Sums of squares for a spin-½ chain with XXX, XXZ and ZXX terms

Each site n ∈ ℤ has a spin ½, with Pauli matrices Xₙ, Yₙ, Zₙ, and

H = Σₙ [XₙXₙ₊₁Xₙ₊₂ − 2 (XₙXₙ₊₁Zₙ₊₂ + ZₙXₙ₊₁Xₙ₊₂)].

Bound the ground-state energy per site, e, by writing H as a constant plus squares.

Bounds are rounded outwards (lower ones down, upper ones up), but values after ≈ are rounded to the nearest. Gaps come from the printed numbers.

Term by term, e ≥ −5. Anticommuting terms do better, with a term shared among its translates where that helps: (−(2/3)X₁X₂Z₃ − (2/3)X₂X₃Z₄ − (2/3)X₃X₄Z₅)² = 4/3 and (X₁X₂X₃ − (2/3)Z₁X₂X₃ − (2/3)Z₂X₃X₄ − (2/3)Z₃X₄X₅)² = 7/3, so e ≥ −√(4/3) − √(7/3) ≥ −2.683.

A square A†A has a nonnegative mean, and a Pauli string's lies in [−1, 1]. Write ≃ for equality once summed over translates.
A = 8 − 4X₁X₂Z₃ − 4X₂X₃Z₄ + 3X₃X₄X₅ − 4X₃X₄Z₅ has A†A = 121 − 64X₁X₂Z₃ − 64X₂X₃Z₄ + 48X₃X₄X₅ − 64X₃X₄Z₅ ≃ 121 + 48X₁X₂X₃ − 192X₁X₂Z₃.
B = 8 + 3X₁X₂X₃ − 4Z₁X₂X₃ − 4Z₂X₃X₄ − 4Z₃X₄X₅ has B†B = 121 + 48X₁X₂X₃ − 64Z₁X₂X₃ − 64Z₂X₃X₄ − 64Z₃X₄X₅ ≃ 121 + 48X₁X₂X₃ − 192Z₁X₂X₃.
The summand of H is then ≃ (1/96) A†A + (1/96) B†B − 121/48, so e ≥ −121/48 ≈ −2.5208.

Matrix-product states of bond dimension χ give e ≤ −2.278 (χ = 2), −2.331 (χ = 4) and −2.333 (χ = 8 to 32). From its unrounded means, the best has ⟨A†A⟩ = 9.0 and ⟨B†B⟩ = 9.0. With their weights these contribute 0.094 + 0.094 = 0.188, which up to rounding is its excess over −121/48. The best product state found has −2.153, which puts the correlation energy at about 0.180. Gaps to −2.333 below are fractions of that.

A semidefinite program finds the best squares built from all strings, of limited length, in a window of sites, with leftover terms of H bounded by their size:

most factors | most sites spanned | window | strings | e ≥ | gap | time
1 | 1 | 4 | 13 | −5 | 15× | 0.01 s
1 | 1 | 12 | 37 | −5 | 15× | 0.01 s
2 | 2 | 4 | 40 | −2.985 | 362% | 0.02 s
2 | 2 | 10 | 112 | −2.985 | 362% | 0.04 s
2 | 3 | 6 | 100 | −2.627 | 163% | 0.04 s
3 | 3 | 4 | 112 | −2.922 | 327% | 0.03 s
3 | 3 | 6 | 208 | −2.517 | 102% | 0.1 s
2 | 3 | 10 | 184 | −2.600 | 148% | 0.1 s
3 | 3 | 8 | 304 | −2.459 | 70% | 0.7 s
3 | 3 | 12 | 496 | −2.447 | 63% | 5 s
3 | 4 | 6 | 397 | −2.517 | 102% | 0.5 s
4 | 4 | 6 | 640 | −2.517 | 102% | 2 s

So −2.447 ≤ e ≤ −2.333. The lower bound comes from the row (3, 3, 12), by a separate certificate that is not printed.

uncertified mean | best row's optimum | trial state
XₙXₙ₊₁Xₙ₊₂ | −0.392 | −0.526
XₙXₙ₊₁Zₙ₊₂ | 0.514 | 0.452
ZₙXₙ₊₁Xₙ₊₂ | 0.514 | 0.452